Casimir bounds for Fe₁₆ as a trivalent cage of 6 quadrilaterals and 4 hexagons

All 16 sites are Fe³⁺ (s = 5/2). H = Σ J Sᵢ·Sⱼ over 24 bonds (model values, cm⁻¹):
J = 10 on the path 1–2–…–16, 1–4, 1–10, 2–11, 3–14, 5–8, 6–15, 7–16, 9–12, 13–16
Bound E₀, the lowest of its 2.8×10¹² energies, by splitting H into solvable pieces.

Bounds, including those in the coupled state's steps, are rounded outwards (lower ones down, upper ones up). Gaps, the slack and its shares come from the printed numbers.

If H is a sum of pieces, E₀ is at least the sum of their lowest eigenvalues. S(A) sums the spins on the sites A, so S(A)² = Σ s(s+1) + 2Σ Sᵢ·Sⱼ. Two such spins of sizes a and b, coupled to c (written a ⊗ b → c), have S(A)·S(B) = [c(c+1) − a(a+1) − b(b+1)]/2. Images are under the 8 symmetries generated by (1 2)(3 4)(5 14)(6 15)(7 16)(8 13)(9 12)(10 11) and (1 6)(2 7)(3 8)(4 5)(9 14)(10 15)(11 16)(12 13).

Minimizing each bond, E₀ ≥ −24×10×(5/2)×(5/2 + 1) = −2100. That would need S₁·S(2,4,10) = −3×8.75 = −26.25, below its minimum −21.25.

A star is a site with some of its neighbours. A linear program shares the couplings among stars:
  5 S₁·S(2,4,10) ≥ −5×(5/2)×(15/2 + 1) = −106.25 [8 images]
  5 S₃·S(2,4,14) ≥ −5×(5/2)×(15/2 + 1) = −106.25 [8 images]
Pairs in several pieces get their full J: 2×5 = 10 on 1–2, 1–4, 1–10, 3–4, 3–14 (and pairs equivalent by symmetry). So E₀ ≥ −8×106.25 − 8×106.25 = −1700. Bicliques such as S(1,3)·S(2,4) gain nothing.

Any state's mean energy bounds E₀ from above. A collinear state with 2, 4, 6, 8, 10, 12, 14, 16 down satisfies every bond and gives −24×62.5 = −1500. In a coupled state Sᵢ acts as gᵢS(A) (projection theorem), with g = 1 at first. Joining A to B adds the energy K times the product S(A)·S(B), where K = Σ J gᵢgⱼ over the bonds between them:
  Align S(1,3,11) to 15/2: g = 1/3.
  Align S(4,14) to 5: g = 1/2.
  Align S(7,13,15) to 15/2: g = 1/3.
  Align S(8,10,12) to 15/2: g = 1/3.
  S(7,13,15) with S₁₆, 15/2 ⊗ 5/2 → 5: product (30 − 63.75 − 8.75)/2 = −21.25, K = 3×10×(1/3) = 10, energy −212.5; g scales by (63.75 − 21.25)/30 = 17/12 and −5/12.
  S₅ with S(7,13,15,16), 5/2 ⊗ 5 → 15/2: product (63.75 − 8.75 − 30)/2 = 12.5, K = 0, energy 0; g scales by (8.75 + 12.5)/63.75 = 1/3 and 2/3.
  S(5,7,13,15,16) with S₆, 15/2 ⊗ 5/2 → 5: product (30 − 63.75 − 8.75)/2 = −21.25, K = 10×(1/3) + 2×10×(17/54) = 260/27, energy −5525/27; g scales by (63.75 − 21.25)/30 = 17/12 and −5/12.
  S(1,3,11) with S₂, 15/2 ⊗ 5/2 → 5: product (30 − 63.75 − 8.75)/2 = −21.25, K = 3×10×(1/3) = 10, energy −212.5; g scales by (63.75 − 21.25)/30 = 17/12 and −5/12.
  S(1,2,3,11) with S(5,6,7,13,15,16), 5 ⊗ 5 → 10: product (110 − 30 − 30)/2 = 25, K = 0, energy 0; g scales by 1/2 and 1/2.
  S(1,2,3,5,6,7,11,13,15,16) with S(4,14), 10 ⊗ 5 → 5: product (30 − 110 − 30)/2 = −55, K = 4×10×(17/72)×(1/2) + 2×10×(289/1296)×(1/2) = 4505/648, energy < −382.36; g scales by (110 − 55)/30 = 11/6 and −5/6.
  S(8,10,12) with S₉, 15/2 ⊗ 5/2 → 5: product (30 − 63.75 − 8.75)/2 = −21.25, K = 3×10×(1/3) = 10, energy −212.5; g scales by (63.75 − 21.25)/30 = 17/12 and −5/12.
  S(1…7,11,13,14,15,16) with S(8,9,10,12), 5 ⊗ 5 → 0: product (0 − 30 − 30)/2 = −30, K = 4×10×(187/432)×(17/36) + 2×10×(3179/7776)×(17/36) > 12.0375, energy < −361.12.
So E₀ ≤ −3×212.5 − 5525/27 − 382.36 − 361.12 < −1585.6, with S = 0.

method | certified E₀ | relative gap to −1650.5
24 bonds | ≥ −2100.0 | 27%
+ 64 stars | ≥ −1700.0 | 3.0%
+ 6 bicliques | ≥ −1700.0 | 3.0%
+ mixtures of S(A)², S(B)², S(A)·S(B) on pairs, ≤ 6 connected sites, stars or bicliques (0.3 s) | ≥ −1700.0 | 3.0%
SDP, ⟨O†O⟩ ≥ 0 for O linear in the spins (20 moments, <0.1 s) | ≥ −2100.1 | 27%
SDP, O quadratic (986 moments, 2 s) | ≥ −1653.5 | 0.18%
collinear | ≤ −1500.0 | 9.1%
coupled | ≤ −1585.6 | 3.9%
matrix-product state (80 multiplets kept, S = 0, 4 s) | ≤ −1650.5 | 0

Uncertified ⟨Sᵢ·Sⱼ⟩, averaged over images, in the matrix-product state (coupled state in brackets): −6.96 (−6.75) on 1–2, −6.87 (−6.61) on 1–4, −6.87 (−6.75) on 1–10, −6.90 (−6.46) on 3–4, −6.78 (−6.47) on 3–14. The last split's slack, −1650.5 + 1700 = 49.5, divides among its pieces by how far their means in that state (from unrounded correlations) exceed their minima:
piece | mean | minimum | share with images
5 S₃·S(2,4,14) | −102.8 | −106.25 | 56%
5 S₁·S(2,4,10) | −103.52 | −106.25 | 44%